Two electrons in a tilted box with a barrier, in one dimension

Two electrons (ħ = m = 1) move in the continuum between hard walls at x = ±8, in the potential v(x) = 0.1x + 0.5χ[−0.5, 0.5], where χ is 1 on its interval and 0 elsewhere. They have the softened Coulomb repulsion w(r) = 0.5/√(r² + 1). E is the lowest singlet, and E′ the lowest triplet.

Bounds, including those on w, one-electron levels and Onsager's cost, are rounded outwards (lower ones down, upper ones up). Gaps and the percentage recovered come from the printed numbers.

The lowest one-electron levels are:
orbital | free wavenumber | energy to first order in v | certified at least
1 | (1/16)π | 0.019 + 0.062 | −0.400
2 | (1/8)π | 0.077 + 0.001 | −0.089
3 | (3/16)π | 0.173 + 0.061 | 0.225
4 | (1/4)π | 0.308 + 0.003 | 0.373
5 | (5/16)π | 0.482 + 0.058 | 0.617
Dropping w gives E ≥ −2 × 0.400 = −0.800, and w ≥ w(16) ≥ 0.031 raises that to −0.769.

Onsager: w is positive definite, so the two electrons with countercharges 0.8 and 0.9 at −6.25 and −4.25 have energy ≥ 0, self-terms included. In place of their repulsion, v gains 0.8w(|x + 6.25|) + 0.9w(|x + 4.25|), at a cost of ½(2 + 0.8² + 0.9²)w(0) + 0.72w(2) ≤ 1.024. The new levels give E ≥ 2 × 0.151 − 1.024 = −0.722, recovering 25% of w's effect (about 0.311).

A preliminary trial state gives E ≤ −0.48. Bazley's inequality w ≥ P[P(w + c)⁻¹P]⁻¹P − c holds for any projection P and shift c > 0. If P keeps the orbital products with energy under the cutoff −0.48 + c, all others stay at or above −0.48, and a finite matrix gives the bound. For the orbitals (1,1) alone, ⟨w⟩ ≈ 0.333 would become 1/1.639 − 0.3 ≈ 0.310 at c = 0.3. The cutoff −0.18 keeps (1,1) and (1,2), where 1/(w + 0.3) ≈ [[1.639, −0.138], [−0.138, 1.771]]. From unrounded entries and orbital energies, H becomes [[−0.486, 0.048], [0.048, −0.220]], which gives −0.495. The best trial state's main configurations in the first eight orbitals have these uncertified weights.
orbitals | energy | in that matrix's lowest state | in the best trial state
(1,1) | −2 × 0.400 = −0.800 | 0.9707 | 0.9452
(1,2) | −0.400 − 0.089 = −0.489 | 0.0293 | 0.0327
(2,2) | −2 × 0.089 = −0.178 | left out | 0.0130
(1,3) | −0.400 + 0.225 = −0.175 | left out | 0.0046
(2,3) | −0.089 + 0.225 = 0.136 | left out | 0.0014
(1,4) | −0.400 + 0.373 = −0.027 | left out | 0.0011
(1,5) | −0.400 + 0.617 = 0.217 | left out | 0.0005
all others | – | under 0.0005 | 0.0015

Rayleigh–Ritz gives upper bounds, and gaps are relative to w's effect, 0.311.
c | cutoff | states | lower | upper | gap | time
0.3 | −0.18 | 2 | −0.495 | −0.474 | 6.8% | 20 ms
1 | 0.52 | 10 | −0.4896 | −0.4878 | 0.58% | 30 ms
3 | 2.52 | 48 | −0.48899 | −0.48886 | 0.042% | 30 ms
10 | 9.52 | 189 | −0.4889516 | −0.4889493 | 0.00074% | 50 ms
At the fixed cutoff 2.52, c = 0.15 gives −0.489757, c = 1.5 gives −0.489084, c = 3 gives −0.488985 and c = 3.3 gives only the omitted states' 2.52 − 3.3 = −0.78. Altogether −0.4889516 ≤ E ≤ −0.4889493.

The same method encloses the other state.
state | bound without w | main orbitals and weight | lower | upper | minus E
lowest triplet | −0.489 | (1,2), 98% | −0.3159234 | −0.3159208 | [0.1730259, 0.1730308]

Other repulsions give:
w | E | E′ − E
0.05/√(r² + 1) | [−0.76686, −0.76685] | [0.29675, 0.29677]
0.125/√(r² + 1) | [−0.71792, −0.71791] | [0.27441, 0.27443]
0.25/√(r² + 1) | [−0.63848, −0.63847] | [0.23849, 0.23851]
0.75/√(r² + 1) | [−0.35442, −0.35441] | [0.11869, 0.11871]